Finite-size gap criteria for a spin-1 chain with dilute antiferromagnetic order

On an infinite chain with the spin-1 states |+⟩, |0⟩, |−⟩, Ω has amplitudes ⋯A(s₁)A(s₂)⋯, where
A(+) = [[0,−1/4], [0,0]]
A(0) = [[1,0], [0,1]]
A(−) = [[0,0], [−1,0]]
In H = Σhᵢ, each h projects 2 adjacent sites on the kernel of their density matrix in Ω. Bound the bulk gap Δ.

All bounds are rounded outwards (lower ones down, upper ones up). The percentage width comes from the printed bounds, as does the factor after “at least”, which is rounded down.

The entries of A(s₁)A(s₂) give the 2-site states that occur in Ω:
(1,1): (1/4)|+−⟩ + |00⟩
(1,2): −(1/4)|+0⟩ − (1/4)|0+⟩
(2,1): −|0−⟩ − |−0⟩
(2,2): |00⟩ + (1/4)|−+⟩
They span 4 of 9 dimensions. Products of length 2 span all 2×2 matrices and 3 sites have exactly 4 zero-energy states. So on any longer stretch those differ only by their end indices, and Ω is the infinite chain's only one. The range of h is the orthogonal complement, spanned by these orthogonal vectors (squared norms in brackets):
φ₁ = |++⟩ (1)
φ₂ = |−−⟩ (1)
φ₃ = |+0⟩ − |0+⟩ (2)
φ₄ = 4|+−⟩ − |00⟩ + 4|−+⟩ (33)
φ₅ = |0−⟩ − |−0⟩ (2)

H² is H plus anticommutators, and only those of overlapping terms can be negative. Projectors obey {h₁,h₂} ≥ −c(h₁ + h₂), where c² is the largest eigenvalue x < 1 of h₁h₂. Its distinct blocks with such an x above 0, with the inner products of the unnormalized vectors:
φ₁|0⟩, φ₃|+⟩ against |0⟩φ₁, |+⟩φ₃: [[0,1], [−1,−1]]; (4x − 1)(x − 1) = 0; x = 1/4
φ₁|−⟩, φ₃|0⟩, φ₄|+⟩ against |−⟩φ₁, |0⟩φ₃, |+⟩φ₄: [[0,0,4], [0,−1,−1], [4,1,16]]; (1089x − 256)(4x − 1)(x − 1) = 0; x = 1/4
φ₃|−⟩, φ₄|0⟩, φ₅|+⟩ against |−⟩φ₃, |0⟩φ₄, |+⟩φ₅: [[0,−4,1], [4,1,−4], [1,4,0]]; (4356x − 961)(4x − 1)(x − 1) = 0; x = 1/4
So c ≤ 1/2: H² ≥ (1 − 2c)H just fails.

Finite-size criteria. Let εₘ be the least nonzero level of m consecutive terms. Here ε₆ ≥ 0.1143, so for weights wⱼ the translates of (Σwⱼhⱼ)² sum to at least ε₆(Σwⱼ)²H/6, by Cauchy–Schwarz. That sum counts the products of terms n apart with weight qₙ = Σwⱼwⱼ₊ₙ. Compared with q₁H², it lacks only products of commuting terms, which are ≥ 0, and h² = h bounds its excess.
Knabe's flat weights: w = (1, 1, 1, 1, 1, 1), q = (6, 5, 4, 3, 2, 1), so 5H² + H ≥ (6²/6)·0.1143H, which is empty unless ε₆ > 1/6.
Gosset and Mozgunov's j(m + 1 − j): w = (3, 5, 6, 6, 5, 3), q = (140, 126, 96, 61, 30, 9), so 126H² + 14H ≥ (28²/6)·0.1143H, and Δ ≥ 0.00742.

The transfer map E(X) = ΣA(s)XA(s)ᵀ is [[16,1], [16,16]]/16 on X₁₁,X₂₂ and 1 on X₁₂ (likewise transposed). From (4x − 3)(x − 1)²(4x − 5) = 0 its top eigenvalue is λ = 5/4, with left eigenvector L = diag(4, 1) and right R = diag(1, 4). The next in modulus is 1, so the correlation length is 4.48.

Upper bound. Superpose, with phases zˣ = e^(ikx), the states in which site x has B in place of A, where B(+) = 0, B(0) = e₁₂, B(−) = −e₂₂ in matrix units eᵢⱼ. A term of H feels only the copies with B under it, and each φ with N ≠ 0 contributes:
φ | N = ⟨φ|BA + zAB⟩ | tr(N†LNR)/‖φ‖²
φ₂ | e₂₁ | 1
φ₄ | −e₁₂ | 16/33
φ₅ | −e₁₁ + e₂₂ | 4
The sum 181/33, over λ²tr(LR) = 25/2, is the energy per site: 362/825 at k = 0. Copies 0,1,2,3 sites apart overlap by 2, 8/5, 32/25, 128/125, and the Fourier sum of all overlaps is the squared norm per site, 18. So Δ ≤ 0.0244. The single mode Σₓe^(ikx)(Oₓ − ⟨O⟩)Ω with O = |0⟩⟨+| and k = 0 gives 49/1485. Optimizing B on 1, 2, 3, 4, 5 sites (8, 24, 72, 216, 648 parameters, 3 s) gives Δ ≤ 0.0244, 0.0244, 0.0243, 0.0243, 0.0243 at k = 0.

The lower bounds from each length follow, except Knabe's, which is never positive. A semidefinite program also finds a γ for which H² − γH splits into positive m-term pieces and positive distant products, so Δ ≥ γ.
m | largest matrix | εₘ ≥ | Gosset–Mozgunov | unknowns in the program | γ | seconds
2 | 7 | 1/2 | none | 5 | none | 0.02
3 | 19 | 0.2982 | none | 59 | 0.0103 | 0.08
4 | 51 | 0.2007 | 0.000833 | 525 | 0.0153 | 0.3
5 | 141 | 0.1469 | 0.00442 | 4407 | 0.0183 | 19
6 | 393 | 0.1143 | 0.00742 | – | not run | 0.5

So 0.0183 ≤ Δ ≤ 0.0243, a width of 25% of the upper bound. The level ε₆ exceeds Δ by a factor of at least 4.7.

Multiplying A(0) by t and rebuilding h gives these brackets, from γ on 4 terms and B on 4 sites:
t | correlation length | Δ
1/3 | 1.05 | 0.295 to 0.297
1/2 | 1.44 | 0.177 to 0.189
1 | 4.48 | 0.0153 to 0.0243
2 | 16.5 | 0.000971 to 0.00184
3 | 36.5 | 0.000191 to 0.000376